A Delsarte–Yudin test of an eigenspace embedding of the point graph of a generalized hexagon of order (2, 2) with all antipodes as a ground state of 1/r⁶ on S²⁶

N = 126 classical particles lie on the unit sphere in ℝ²⁷, and r is the chord between two. The energy E sums 1/r⁶ over all 7875 pairs, and E₀ is its minimum. The candidate is the vertices of the point graph of a generalized hexagon of order (2, 2), which is distance-regular with intersection array {6, 4, 4; 1, 1, 3}, projected on the eigenspace −1 of its adjacency matrix and normalized, together with their negatives.

Bounds are rounded outwards (lower ones down, upper ones up). Unlike other decimals, differences from a bound (also as percentages) use its printed value.

A vertex has 6, 24, 32 others at graph distances 1, 2, 3. The eigenvalue equation for the inner products t_i at distance i reads 6t₁ = −1, 1 + t₁ + 4t₂ = −t₁, t₁ + t₂ + 4t₃ = −t₂, so they are −1/6, −1/6, 1/8. Their squares sum to 7/3 over all vertices, which confirms the dimension 63/(7/3) = 27. The negatives repeat each count with the opposite sign.

With t = x·y = 1 − r²/2, a pair has f(t) = 1/(2 − 2t)³. The zonal polynomials of S²⁶ are P₁ = t, P₂ = (27t² − 1)/26, P₃ = (29t³ − 3t)/26, P₄ = (899t⁴ − 174t² + 3)/728, … Decimals are calculated from unrounded values, and then rounded.
t | partners n | f | P₂ | P₃ | P₄
−1 | 1 | 1/64 | 1 | −1 | 1
−1/6 | 30 | 27/343 | −1/104 | 79/5616 | −211/134784
−1/8 | 32 | 64/729 | −37/1664 | 163/13312 | 293/425984
1/8 | 32 | 64/343 | −37/1664 | −163/13312 | 293/425984
1/6 | 30 | 27/125 | −1/104 | −79/5616 | −211/134784
So E/N = ½ Σ n f = 8.8187. The candidate's structure factors S_k = 1 + Σ n P_k are S₁ = 0, S₂ = 0, S₃ = 0, S₄ = 350455/179712, so it's a 3-design. Any configuration's S_k are sums of squares, and for h = Σ c_k P_k,
2E/N = 126c₀ − h(1) + Σ n (f − h) + Σ_(k≥1) c_k S_k.
A bound needs h ≤ f and c₁, c₂, … ≥ 0.

In an ideal 3-design, the 125 partners would have Σt = −1, Σt² = 11/3, Σt³ = −1. Gauss quadrature puts them at the roots of 147t² + 39t − 4, that is at −0.3443, 0.079, with weights 25.7, 99.3. Let h touch f nearby. The divided differences of f at −1/3, −1/3, 1/10, 1/10 are
order 0: 27/512, 27/512, 125/729, 125/729
order 1: 243/2048, 17045/62208, 1250/2187
order 2: 29735/82944, 64075/93312
order 3: 94225/124416
Newton's products expand as
t + 1/3 = 1/3 + P₁
(t + 1/3)² = 4/27 + (2/3) P₁ + (26/27) P₂
(t + 1/3)²(t − 1/10) = 4/405 + (193/1305) P₁ + (221/405) P₂ + (26/29) P₃
So h = 0.15288 + 0.46965 P₁ + 0.75848 P₂ + 0.67899 P₃. The slack f − h = (25/124416)(t + 1/3)²(t − 1/10)²(5809 − 9146t + 3769t²)/(1 − t)³ is nonnegative on [−1, 1). Hence E₀/N ≥ (126c₀ − h(1))/2 ≈ (126 × 0.15288 − 192223/93312)/2, and
8.601 ≤ E₀/N ≤ 8.819.

These bounds differ by 0.218, which is 16% of the 1.39 saved over random positions. Of the slack, 58.1% comes from t = −1, 12.8% from t = −1/6, 16.0% from t = −1/8, 1.4% from t = 1/8 and 11.7% from t = 1/6. The candidate is not a ground state: numerical descent reaches a verified E/N ≤ 8.643, which is below the candidate's E/N by 0.176, or 81% of the gap. So 8.601 ≤ E₀/N ≤ 8.643.

Lower degrees give 7.6 (degree 1, contacts at −0.008) and 8.12 (degree 2, contacts at −1, 0.022).